Boundary terms in a cluster bound for the t–J–V model on the fluorite net at n = 5/6

Spin-½ electrons move on an infinite three-dimensional lattice with sites A, B and C in each cell, and the operators c are projected so that no site is doubly occupied. Each cell's bonds, with the far end's cell offset in brackets, are A–B, A–C, A–C(1,0,0), B–A(1,0,0), A–C(0,1,0), B–A(0,1,0), A–C(0,0,1), B–A(0,0,1). Coordination numbers are 8 for A, and 4 for B and C.

  H = Σ_bonds [−t T_ij + V n_i n_j + J(S_i·S_j − (1/4) n_i n_j)],

with T_ij = Σ_σ (c†_iσ c_jσ + h.c.), n_i = n_i↑ + n_i↓ and S_i the spin at i. Here t = 1, V = 1 and J = 1. There are n = 5/6 electrons per site, or 5/2 per cell, and e is the ground-state energy per site.

Take the cluster A000 B000 A001 C001 A010 C010 C011, with sites numbered 1 to 7 in that order. Sites are named by position, so B100 is site B of cell (1,0,0). Which equalities between the means of equivalent operators raise its lower bound on e most, starting from equal weights?

Bounds are rounded outwards (lower ones down, upper ones up). Gaps and percentages come from the printed numbers.

Averaging a ground state over the lattice's symmetries keeps its energy and gives equivalent terms equal means. The equivalent sites are B ~ C. So if a cluster operator h has the same total coefficient, for each type of term, as one cell of H − μ Σ n_i, then 3e − 2.5μ = ⟨h⟩, which is at least the lowest level λ of h over all sectors of particle number and Sᶻ. Each bound has its own best μ, and a cluster's means refer to a mixture of the lowest states of h with the right density. The cluster has the bonds 12 14 16 23 25 34 37 56 57. Equal weights give
  h = −(8/9)(T_12 + T_14 + T_16 + T_23 + T_25 + T_34 + T_37 + T_56 + T_57) + (8/9)(S_1·S_2 + S_1·S_4 + S_1·S_6 + S_2·S_3 + S_2·S_5 + S_3·S_4 + S_3·S_7 + S_5·S_6 + S_5·S_7) + (2/3)(n_1 n_2 + n_1 n_4 + n_1 n_6 + n_2 n_3 + n_2 n_5 + n_3 n_4 + n_3 n_7 + n_5 n_6 + n_5 n_7) − μ[(1/3)(n_1 + n_3 + n_5) + 0.5(n_2 + n_4 + n_6 + n_7)],
and e ≥ −0.0706 at μ ≈ 5.96. The largest sector has 210 states. Some of the means that should agree are (uncertified)
  T_12 0.322, T_14 0.220;
  S_1·S_2 −0.178, S_1·S_4 −0.260;
  n_1 n_2 0.559, n_1 n_4 0.640;
  n_2 0.816, n_4 0.928.

Upper bounds come from trial states. Uncorrelated sites, filled at random, have energy 25/18. A Fermi sea with one fixed spin direction on each site in a doubled cell (a net spin of 0.25 per site, densities that differ by up to 0.87 on equivalent sites) gives e ≤ 0.4826. Separate rods holding 2/3 of the bonds, in matrix-product states of bond dimension 50, give e ≤ 0.5163. A gap is the distance from a lower bound to 0.4826, relative to the energy 25/18 − 0.4826 ≈ 0.9063 gained over the uncorrelated sites.

If operators F and G are equivalent in the lattice, a multiple of F − G may be added to h, and the best one forces ⟨F⟩ = ⟨G⟩. Below, operators are averaged over the permutations generated by (3 5)(4 6) and (1 3)(6 7). We write S_ij = ½ c†_i σ c_j + h.c. (σ being the Pauli matrices). For the five types of operator whose means disagree most, among simple ones on up to three orbitals, imposing just the most violated relation gives
  n_4 T_12 − n_2 T_14, with mean 0.129: e ≥ −0.0609;
  n_4 − n_2, with mean 0.112: e ≥ −0.0569;
  T_12 − T_14, with mean 0.102: e ≥ −0.0624;
  S_1·S_2 − S_1·S_4, with mean 0.082: e ≥ −0.0577;
  n_1 n_4 − n_1 n_2, with mean 0.081: e ≥ −0.0592.
Each step below makes such trials and keeps the best, reoptimizing all coefficients. An arrow is a translation, and ~ another symmetry.
step | F | G | their sites | ⟨F⟩, ⟨G⟩ before | both after | lower bound | its rise as a share of the starting gap
1 | n_4 | n_2 | C001 ~ B000 | 0.928, 0.816 | 0.896 | −0.0569 | 2.5%
2 | n_1 n_2 n_3 | n_1 n_3 n_4 | A000 B000 A001 ~ A000 A001 C001 | 0.431, 0.407 | 0.432 | −0.0497 | 1.3%
3 | n_1 S_2·S_3 | n_1 S_3·S_4 | A000 B000 A001 ~ A000 A001 C001 | −0.150, −0.172 | −0.159 | −0.0427 | 1.3%
4 | n_2 T_13 | n_4 T_13 | B000 A000 A001 ~ C001 A000 A001 | 0.083, 0.072 | 0.115 | −0.0367 | 1.1%
5 | T_14 | T_12 | A000 C001 ~ A000 B000 | 0.256, 0.236 | 0.245 | −0.0357 | 0.2%
6 | S_4·S_13 | S_2·S_13 | C001 A000 A001 ~ B000 A000 A001 | −0.086, −0.121 | −0.115 | −0.0284 | 1.3%
7 | n_2 S_1·S_3 | n_4 S_1·S_3 | B000 A000 A001 ~ C001 A000 A001 | 0.057, 0.050 | 0.053 | −0.0269 | 0.3%
8 | n_4 S_1·S_2 | n_2 S_1·S_4 | C001 A000 B000 ~ B000 A000 C001 | −0.198, −0.213 | −0.204 | −0.0254 | 0.3%

At step 4 the largest mismatch, 0.030 between S_4·S_13 and S_2·S_13, would have gained 0.0006, against 0.0060 for the one kept. Steps 2, 3, 4, 6, 7 and 8 bring in operators that h did not contain. Rounded to three decimals, the final certificate, at μ = 5.72, adds to h
  5.381(n_4 − n_2) + 0.95(n_1 n_2 n_3 − n_1 n_3 n_4) + 0.21(n_1 S_2·S_3 − n_1 S_3·S_4) + 0.193(n_2 T_13 − n_4 T_13) + 3.47(T_14 − T_12) + 1.453(S_4·S_13 − S_2·S_13) + 1.782(n_2 S_1·S_3 − n_4 S_1·S_3) + 0.582(n_4 S_1·S_2 − n_2 S_1·S_4).
With 0, 1, 2, … electrons the lowest levels are about 0.00, −9.83, −11.91, −13.11, −14.00, −14.376, −14.376, −14.376. The proved minimum gives e ≥ [−14.3760 + 5.72 × 2.5]/3 ≥ −0.0254.

Optimizing the weights of H's terms imposes 4 relations and gives −0.0426. Whole families add to that:
family | more relations | lower bound | share of that gap closed
+ S_k·S_ij | 3 | −0.0250 | 3.4%
+ n_k T_ij | 3 | −0.0365 | 1.2%
+ n_k S_i·S_j | 3 | −0.0410 | 0.3%
+ the families on up to three orbitals together | 10 | −0.0245 | 3.4%
The single families' largest mismatches at the optimized weights are S_4·S_13 −0.070 against S_2·S_13 −0.122; n_2 T_13 0.093 against n_4 T_13 0.085; n_1 S_2·S_3 −0.161 against n_1 S_3·S_4 −0.167.
The family n_k n_i n_j, with one relation, gains next to nothing alone and has no row. The last row took 0.2 s from a warm start, and the eight chosen relations reach 98% of its gain over their starting point.

The gap 0.5071 of the best bound splits among the terms of H by the difference of their uncertified means:
term | coefficient per site | mean in the bound | in the best trial state | part of the gap
T_ij | −8/3 | 0.2454 | 0.1183 | 0.339
S_i·S_j | 8/3 | −0.2223 | −0.1064 | 0.309
n_i n_j | 2 | 0.6114 | 0.5409 | −0.141

Result: −0.0245 ≤ e ≤ 0.4826, a gap of 56%. The lower bound comes from adding the families on up to three orbitals together, by a separate certificate that is not shown.